Raising a 2-RDM bound without knowing the answer: three C–C σ bonds and one C–S π bond of the molecule CC(C)C=S with its C2–C4 bond stretched to 3.10 Å

The molecule C₄H₈S (SMILES CC(C)C=S, with its heavy atoms numbered from the left), with its C2–C4 bond stretched from 1.49 to 3.10 Å. Bond lengths in Å: C1–C2, C2–C3 1.53; C4–S 1.61. We keep 8 electrons in 8 localized RHF/6-31G orbitals, and freeze the other 40. Filled in the mean field: 1 = σ(C1–C2), 2 = σ(C2–C3), 3 = σ(C2–C4), 4 = π(C4–S). Empty: 5 = π*(C4–S), 6 = σ*(C2–C4), 7 = σ*(C1–C2), 8 = σ*(C2–C3).

H = Σ h_pq E_pq + ½ Σ (pq|rs)(E_pq E_rs − δ_qr E_ps), where E_pq = a_p†a_q + b_p†b_q, and a and b annihilate up and down electrons. Our bounds are for this finite model, defined by these rounded integrals, with h_pq = h_qp, (pq|rs) = (qp|rs) = (rs|pq) and all others zero. Repulsion integrals under 12 were replaced by their mean field. All energies are in millihartree.
h11 = −2966, h22 = −2966, h33 = −2432, h44 = −1837, h55 = −1829, h66 = −2428, h77 = −2043, h88 = −2043, h12 = −155, h13 = −10, h14 = 1, h16 = 3, h17 = 262, h18 = −57, h23 = −10, h24 = −1, h26 = 3, h27 = 57, h28 = −262, h36 = −148, h37 = 25, h38 = −25, h45 = −239, h57 = −4, h58 = −4, h67 = 36, h68 = −36, h78 = 13
(11|11) = 684, (11|22) = 401, (11|33) = 242, (11|44) = 126, (11|55) = 142, (11|66) = 388, (11|77) = 621, (11|88) = 399, (22|22) = 684, (22|33) = 242, (22|44) = 126, (22|55) = 142, (22|66) = 388, (22|77) = 399, (22|88) = 621, (33|33) = 484, (33|44) = 281, (33|55) = 385, (33|66) = 357, (33|77) = 238, (33|88) = 238, (44|44) = 399, (44|55) = 388, (44|66) = 212, (44|77) = 126, (44|88) = 126, (55|55) = 477, (55|66) = 259, (55|77) = 141, (55|88) = 141, (66|66) = 434, (66|77) = 382, (66|88) = 382, (77|77) = 613, (77|88) = 397, (88|88) = 613
(12|12) = 15, (16|16) = 24, (17|17) = 153, (18|18) = 18, (26|26) = 24, (27|27) = 18, (28|28) = 153, (34|34) = 15, (35|35) = 41, (36|36) = 118, (45|45) = 113, (67|67) = 24, (68|68) = 24, (78|78) = 20
(11|12) = 17, (11|17) = −16, (11|26) = −14, (11|27) = −29, (11|28) = 94, (11|36) = 102, (11|37) = −25, (11|45) = 19, (11|67) = 14, (11|68) = −27, (22|12) = 17, (22|16) = −14, (22|17) = −94, (22|18) = 29, (22|28) = 16, (22|36) = 102, (22|38) = 25, (22|45) = 19, (22|67) = 27, (22|68) = −14, (33|16) = 12, (33|17) = −35, (33|26) = 12, (33|28) = 35, (33|36) = −100, (33|37) = 13, (33|38) = −13, (33|45) = 104, (33|67) = −17, (33|68) = 17, (44|36) = −67, (44|45) = −21, (44|67) = −12, (44|68) = 12, (55|36) = −114, (55|37) = 14, (55|38) = −14, (55|45) = 76, (55|67) = −16, (55|68) = 16, (66|17) = −89, (66|28) = 89, (66|36) = 44, (66|45) = 46, (77|27) = −22, (77|28) = 97, (77|36) = 99, (77|37) = −23, (77|45) = 19, (77|67) = 15, (77|68) = −22, (88|17) = −97, (88|18) = 22, (88|36) = 99, (88|38) = 23, (88|45) = 19, (88|67) = 22, (88|68) = −15
(12|18) = 14, (12|27) = −14, (12|78) = −14, (13|16) = 12, (13|17) = −12, (16|26) = 12, (16|67) = −22, (17|28) = −44, (17|36) = −35, (18|27) = −12, (18|78) = −16, (23|26) = 12, (23|28) = 12, (26|68) = 22, (27|78) = 16, (28|36) = 35, (34|35) = 25, (35|56) = −18, (36|37) = −13, (36|38) = 13, (36|45) = −44

We want a good lower bound on the energy E of the lowest singlet, and will compare with a trial state only at the end. The variational 2-RDM (two-electron reduced density matrix) lower bound, or bootstrap, is a semidefinite program. Its unknowns are the one- and two-body moments (expectation values), and it minimizes ⟨H⟩ under conditions that the true state meets. The moments that it finds, the minimizer, need not be those of any state. They can be taken real, and averaged over spin rotations. We start with the sum rules ⟨N⟩ = 8, ⟨E_pq N⟩ = 8⟨E_pq⟩ and ⟨S²⟩ = 0, and with ⟨O†O⟩ ≥ 0 for every O that removes two electrons (the P condition), adds two (Q) or moves one (G). At each step we try further conditions, going on to larger ones, up to a limit, if none gains much. We shortlist them by their results, and from that list keep the cheapest that gains at least half as much as the best.

For orbital 1, say, α1 = a1†a1, β1 = b1†b1, α1′ = 1 − α1, n1 = E11, m1 = 2 − n1, S1 is its spin, and z1, s1 and d1 project on zero, single and double occupation. Numbers are computed in floating point unless they are called proved. Proved bounds are rounded outwards. Unproved energies and gains can be off by 1 in their last digit, as we round them so that they add up. Working uses the printed numbers, an expectation value given without working uses the unrounded moments, and a 0 may be a small number rounded.

Step 1. P, Q and G give −12644.053. We show a few of the moments, rounded, in units of 10⁻⁴.
moment | meaning | minimizer
n5 | electrons in π*(C4–S) | 1287
m3 | holes in σ(C2–C4) | 1283
m4 | holes in π(C4–S) | 1246
m4n5 | holes in π(C4–S) times electrons in π*(C4–S) | 2262
m3n6 | holes in σ(C2–C4) times electrons in σ*(C2–C4) | 2174
m3n5 | holes in σ(C2–C4) times electrons in π*(C4–S) | 962
S3·S6 | spin correlation of σ(C2–C4) and σ*(C2–C4) | −193
S4·S5 | spin correlation of π(C4–S) and π*(C4–S) | −172
S3·S5 | spin correlation of σ(C2–C4) and π*(C4–S) | 81
E54² | a pair from π(C4–S) to π*(C4–S) | −4107
E63² | a pair from σ(C2–C4) to σ*(C2–C4) | −3772
E63E54 | electrons from σ(C2–C4) to σ*(C2–C4) and from π(C4–S) to π*(C4–S) | 2336

Erdahl's T1 condition is ⟨O†O + OO†⟩ ≥ 0 for any sum O of products of three annihilators. The three-body terms cancel. T2 is like T1, but for products of a creator followed by two annihilators. The negative eigenvalues of the whole T1 matrix, over spin orbitals, add up to −5339 in those units, with most weight on products of the orbitals 345 (12%), 346 (7%), 167 (5%) and 268 (5%). Those of T2 add up to −24132, led by 6†45 (4%), 5†36 (4%), 4†36 (3%) and 3†35 (2%).

To find the numbered tests, we scan thousands of simple inequalities at the minimizer, and pick a few that it breaks, favouring short ones with a large estimated gain.

(1) An odd number of electrons in σ(C2–C4), π(C4–S) and π*(C4–S) leaves a net spin. With Y = m3 + m4 − n5 − 1 and T = S3 − S4 − S5, Y + 2Tz is odd, so its square is at least 1, and averaging over rotations gives 3Y² + 4T² ≥ 3.
⟨Y²⟩ = ⟨1 − m3 − m4 + 3 n5 + 2 z3 + 2 z4 + 2 d5 + 2 m3m4 − 2 m3n5 − 2 m4n5⟩ = 10000 − 1283 − 1246 + 3(1287) + 2(504) + 2(503) + 2(518) + 2(652) − 2(962) − 2(2262) = 9238
⟨T²⟩ = ⟨¾ s3 + ¾ s4 + ¾ s5 − 2 S3·S4 − 2 S3·S5 + 2 S4·S5⟩ = ¾(275) + ¾(239) + ¾(250) − 2(−69) − 2(81) + 2(−172) = 205
⟨3Y² + 4T² − 3⟩ = 3(9238) + 4(205) − 30000 = −1466, which is impossible.

(2) W = 3 S4·S5 − 5 S3·S5 vanishes unless π*(C4–S) has an unpaired electron. If only orbital 4 has one too, W ≥ −9/4, and if only 3 has, W ≥ −5/4. If both have, W is −½ in the quartet and −3 or 4 in the doublets. So W ≥ −3 s5.
⟨3 s5 + 3 S4·S5 − 5 S3·S5⟩ = 3(250) + 3(−172) − 5(81) = −171, which is impossible.

Braces limit O to some orbitals. Three sets in braces give the orbitals for each of O's three factors. We can ask that a few orbitals have a positive reduced density matrix, with only the electron numbers and spins that the other orbitals can complete. Its higher moments are new unknowns, shared with any other condition on those orbitals. The Brillouin conditions are ⟨[H, E_pq]⟩ = 0, which holds in any eigenstate.
A condition's cost is its number of Lagrange multipliers: one for an equation or inequality, and r(r + 1)/2 for each spin block with r rows, which makes 6304 for P, Q and G. Its least eigenvalue is that of its matrix at the current minimizer, in the moments' units, with a row for each distinct product of operators. Its gain is the rise in the bound when we add it and solve again. A density matrix has a row for each allowed state. Higher moments are chosen to make the least eigenvalue as large as possible, even where kept conditions share them.
To search for good orbitals for a type of condition, we estimate the gains of many choices, solve with up to three of the most promising, and list the best. Other candidates may just take the orbitals of a numbered test. In all we solve with 12 conditions, and list 8.
condition | cost | least eigenvalue | gain
(2) alone | 1 | – | 0.173
Brillouin conditions | 28 | – | 0.000
density matrix of {3,4,5} | 105 | −8.6 | 3.676
T1 on {3,4}{3,5}{4,5,6} | 130 | −150 | 4.692
(1) for every choice of orbitals | 168 | – | 0.921
T1 on {2,3,4,5} | 220 | −109 | 2.425
T2 on {3,5}†{3,6}{4,5,6} | 308 | −160 | 2.038
T2 on {4,5,6} | 423 | −162 | 1.952
Nothing comes from the Brillouin conditions, since P, Q and G are the same in any orbitals, so that no rotation of the minimizer can lower its energy. We keep the density matrix of {3,4,5}, and the bound rises to −12640.377.

Step 2. From here on we mostly pick moments that have changed a lot, or that a test below depends on.
moment | meaning | last minimizer | minimizer
m3m4 | holes in σ(C2–C4) times holes in π(C4–S) | 652 | 554
n5n6 | electrons in π*(C4–S) times electrons in σ*(C2–C4) | 876 | 541
S2·S7 | spin correlation of σ(C2–C3) and σ*(C1–C2) | 15 | 16
S3·S5 | spin correlation of σ(C2–C4) and π*(C4–S) | 81 | 28
E63 | an electron from σ(C2–C4) to σ*(C2–C4) | 1368 | 1453

The negative eigenvalues of T1 add up to −4262, led by 346 (8%), 345 (6%), 356 (5%) and 456 (4%). Those of T2 add up to −20209, led by 5†36 (2%), 6†36 (2%), 5†45 (2%) and 4†45 (2%).

(3) The spin of σ*(C1–C2) can couple to σ(C2–C3) only while that holds one electron, and S2·S7 is −¾ in a singlet and ¼ in a triplet. So S2·S7 ≤ ¼ s2.
⟨¼ s2 − S2·S7⟩ = ¼(38) − 16 = −6.5, which is impossible.

(4) This tests the amplitude for moving an electron from σ(C2–C4) to σ*(C2–C4) with the T1 operators u = b3a4a5, v = a4b5a6 and w = a3a5b5, writing (u,v) for ⟨u†v + vu†⟩.
(u,u) = ⟨β3α4α5 + β3′α4′α5′⟩ = ⟨½ n5 + ¼ m3m4 − ¼ m3n5 − ¼ m4n5 − ⅓ S3·S4 − ⅓ S3·S5 + ⅓ S4·S5⟩ = ½(1275) + ¼(554) − ¼(662) − ¼(2151) − ⅓(−52) − ⅓(28) + ⅓(−193) ≈ 16.4
(v,v) = ⟨α4β5α6 + α4′β5′α6′⟩ = ⟨½ m4 − ¼ m4n5 − ¼ m4n6 + ¼ n5n6 − ⅓ S4·S5 + ⅓ S4·S6 − ⅓ S5·S6⟩ = ½(1223) − ¼(2151) − ¼(519) + ¼(541) − ⅓(−193) + ⅓(36) − ⅓(−48) ≈ 172
(w,w) = ⟨α3α5β5 + α3′α5′β5′⟩ = ⟨½ m3 + d5 − ½ m3n5⟩ = ½(1213) + 489 − ½(662) = 764.5
(u,v) = ⟨−a6†b5†b3a5⟩ = ⟨−⅙ E63n5 − ⅓ E53E65⟩ = −⅙(265) − ⅓(79) = −70.5
(u,w) = ⟨a3†b5†b3a4⟩ = ⟨−⅙ E54m3 + ⅓ E53E34⟩ = −⅙(344) + ⅓(44) ≈ −43
(v,w) = ⟨−a4†a6†a5a3⟩ = ⟨−⅙ E43E65 + ⅙ E63E45⟩ = −⅙(635) + ⅙(−721) = −226
For O = 4u + 2v + w, (O,O) = 16(16.4) + 4(172) + 764.5 + 16(−70.5) + 8(−43) + 4(−226) ≈ −661, which is impossible.

Doublet or quartet limits O to that spin.
We solve with 16 conditions, and list 11.
condition | cost | least eigenvalue | gain
(4) alone | 1 | – | 0.259
density matrix of {2,7} | 15 | −3.6 | 0.043
(3) for every choice of orbitals | 56 | – | 0.070
T1 on {3,4}{3,5}{4,5,6} | 130 | −92 | 1.203
T2 on {4,5}†{3,6}{4,5} | 172 | −116 | 1.183
T1 on {3,4,5,6} | 220 | −116 | 1.502
quartet T2 on {3,4,5,6} | 300 | −113 | 1.393
quartet T2 on {3,4,5,7,8}†{3,5,6}{4,5,6} | 465 | −107 | 1.620
T1 on {3,4,5,6,8} | 875 | −123 | 1.929
T1 on {3,4,5}{4,5,6,8}{3,4,6,7,8} | 1901 | −142 | 3.077
T2 on {3,4,5,7,8}†{4,5}{3,4,5,6} | 2155 | −124 | 1.881
We keep quartet T2 on {3,4,5,7,8}†{3,5,6}{4,5,6}, and the bound rises to −12638.757.

Step 3.
moment | meaning | last minimizer | minimizer
m4n6 | holes in π(C4–S) times electrons in σ*(C2–C4) | 519 | 285
n5n6 | electrons in π*(C4–S) times electrons in σ*(C2–C4) | 541 | 316
S1·S8 | spin correlation of σ(C1–C2) and σ*(C2–C3) | 16 | 17
E21 | an electron from σ(C1–C2) to σ(C2–C3) | 34 | 36
E63E45 | electrons from σ(C2–C4) to σ*(C2–C4) and from π*(C4–S) to π(C4–S) | −721 | −601

The negative eigenvalues of T1 add up to −3040, led by 356 (5%), 127 (4%), 128 (4%) and 147 (4%). Those of T2 add up to −14451, led by 6†36 (2%), 3†17 (2%), 3†28 (2%) and 4†45 (1%).

(5) The spin of σ*(C2–C3) can couple to σ(C1–C2) only while that holds one electron. So S1·S8 ≤ ¼ s1.
⟨¼ s1 − S1·S8⟩ = ¼(41) − 17 = −6.75, which is impossible.

(6) This tests the amplitude for moving an electron from σ(C1–C2) to σ(C2–C3) with the T2 operators u = b1†a1a2, v = b2†a1a2 and w = b8†a2a8.
(u,u) = ⟨α1β1′α2 + α1′β1α2′⟩ = ⟨½ m1 − z1 + ⅔ S1·S2⟩ = ½(225) − 92 + ⅔(−17) ≈ 9.2
(v,v) = ⟨α1α2β2′ + α1′α2′β2⟩ = ⟨½ m2 − z2 + ⅔ S1·S2⟩ = ½(225) − 92 + ⅔(−17) ≈ 9.2
(w,w) = ⟨α2α8β8′ + α2′α8′β8⟩ = ⟨½ n8 − d8 + ⅔ S2·S8⟩ = ½(232) − 90 + ⅔(−21) = 12
(u,v) = ⟨−b2†b1 + b2†b1α1′ + b2†b1α2′⟩ = ⟨−½ E21 + ½ m2E21 + ½ E21m1⟩ = −½(36) + ½(−1) + ½(−1) = −19
(u,w) = ⟨a1†b8†b1a8⟩ = ⟨−⅔ S1·S8⟩ = −⅔(17) ≈ −11.3
(v,w) = ⟨a8†b2†b8a1⟩ = ⟨⅙ E21n8 + ⅓ E81E28⟩ = ⅙(19) + ⅓(−15) ≈ −1.8
For O = 2u + 2v + w, (O,O) = 4(9.2) + 4(9.2) + 12 + 8(−19) + 4(−11.3) + 4(−1.8) ≈ −119, which is impossible.

We solve with 18 conditions, and list 11.
condition | cost | least eigenvalue | gain
(5) alone | 1 | – | 0.030
density matrix of {1,8} | 15 | −3.4 | 0.033
Brillouin conditions | 28 | – | 0.002
density matrix of {1,2,8} | 105 | −1.8 | 0.478
quartet T2 on {1,2,7,8} | 300 | −22 | 0.794
quartet T2 on {1,2,5,7,8}†{1,2}{2,3,6,8} | 630 | −21 | 0.661
T2 on {1,2,6}†{2,7}{1,7,8} | 681 | −27 | 0.611
density matrix of {1,2,7,8} | 945 | −0.99 | 1.792
quartet T2 on {1,2,3,6,7,8} | 4095 | −51 | 3.251
T2 on {1,2,3,6,7,8}†{2,8}{1,2,3,6,8} | 5559 | −48 | 1.837
T1 on {1,2,3,5,6,7,8} | 6958 | −54 | 3.713
We keep quartet T2 on {1,2,3,6,7,8}, and the bound rises to −12635.506.

Step 4.
moment | meaning | last minimizer | minimizer
m1n6 | holes in σ(C1–C2) times electrons in σ*(C2–C4) | 256 | 152
m2n6 | holes in σ(C2–C3) times electrons in σ*(C2–C4) | 256 | 152
n7n8 | electrons in σ*(C1–C2) times electrons in σ*(C2–C3) | 134 | 40
E21 | an electron from σ(C1–C2) to σ(C2–C3) | 36 | 40
E54 | an electron from π(C4–S) to π*(C4–S) | 1326 | 1341

The negative eigenvalues of T1 add up to −1514, led by 356 (13%), 346 (6%), 147 (5%) and 248 (5%). Those of T2 add up to −6796, led by 5†45 (2%), 4†36 (2%), 3†35 (2%) and 3†34 (2%).

We solve with 9 conditions, and list 7.
condition | cost | least eigenvalue | gain
Brillouin conditions | 28 | – | 0.007
quartet T2 on {3,4,6,7,8} | 1275 | −23 | 0.241
T2 on {3,4,5,6} | 2380 | −17 | 0.203
T2 on {3,4,5,6,7,8}†{3,4,5}{3,4,5,6,7} | 9486 | −63 | 1.033
all of T1 | 15792 | −49 | 1.656
T2 on {3,4,5,6,7,8}†{3,4,5,6}{3,4,5,6,7,8} | 22098 | −94 | 1.341
quartet T2 | 25200 | −45 | 1.174
We keep T2 on {3,4,5,6,7,8}†{3,4,5}{3,4,5,6,7}, and the bound rises to −12634.473.

Step 5.
moment | meaning | last minimizer | minimizer
m1n5 | holes in σ(C1–C2) times electrons in π*(C4–S) | 115 | 31
m4n7 | holes in π(C4–S) times electrons in σ*(C1–C2) | 122 | 43
n5n7 | electrons in π*(C4–S) times electrons in σ*(C1–C2) | 143 | 26
E43E65 | electrons from σ(C2–C4) to π(C4–S) and from π*(C4–S) to σ*(C2–C4) | 612 | 530
E81E72 | electrons from σ(C1–C2) to σ*(C2–C3) and from σ(C2–C3) to σ*(C1–C2) | 67 | 92

The negative eigenvalues of T1 add up to −912, led by 456 (11%), 356 (7%), 248 (5%) and 458 (5%). Those of T2 add up to −3575, led by 6†36 (3%), 2†45 (2%), 3†45 (2%) and 5†28 (2%).

We solve with 6 conditions, and list 4.
condition | cost | least eigenvalue | gain
quartet T2 on {1,2,3,4,5,6,8}†{2,4,5,6,8}{3,4,5,6,8} | 5565 | −25 | 0.053
T2 on {2,3,5,6,8}†{2,5}{2,4,6,7,8} | 5595 | −18 | 0.010
all of T1 | 15792 | −32 | 1.037
quartet T2 | 25200 | −31 | 0.350
We keep all of T1, and the bound rises to −12633.436.

We stop here, as the conditions' gains have become small next to their total so far.

How much is still missing? The bound has risen by 10.617, while the sum of T2's negative eigenvalues, in units of 10⁻⁴, has gone from −24132 to −682. But that sum can't see what T2 itself misses, so a small one doesn't mean a small gap. To know, we need an upper bound.
A configuration lists the number of electrons in each orbital. The upper bound comes from a trial state, here the lowest singlet eigenvector, at −12631.208. Its main configurations, with their weights rounded down, are 22220000 86.8%, 22202000 3.5%, 22020200 2.8%, 22120100 1.4%, 22111100 1.1%, 22211000 1.1%. So the gap was 12.845 and is now 2.228, with 83% of it closed.

T2′ extends T2 by letting each of its two squares add its own single annihilators, on any of the same orbitals, to O.
These five additions cost 29943. Leaving out each addition in turn would lose 0.036, 0.000, 0.276, 0.414 and 1.037. So quartet T2 on {3,4,5,7,8}†{3,5,6}{4,5,6} could now be dropped. For comparison, P, Q and G would leave 3.076 with all of T1 at a cost of 15792, or 0.280 with all of T2′ at a cost of 164856.

For the conditions that we kept, the Lagrange multipliers write H as a constant plus terms with nonnegative expectation values (a sum-of-squares certificate, too long to print). Rounding them and the trial state, checking in exact arithmetic and rounding the result outwards proves −12633.436 ≤ E ≤ −12631.207.
Evaluating the certificate in the trial state shows where the remaining gap is, rounded so as to add up: 0.079 in P, 0.075 in Q, 1.007 in G, 0.021 in the density matrix of {3,4,5}, 0.195 in quartet T2 on {1,2,3,6,7,8}, 0.382 in T2 on {3,4,5,6,7,8}†{3,4,5}{3,4,5,6,7} and 0.469 in all of T1. The other condition has under 0.001.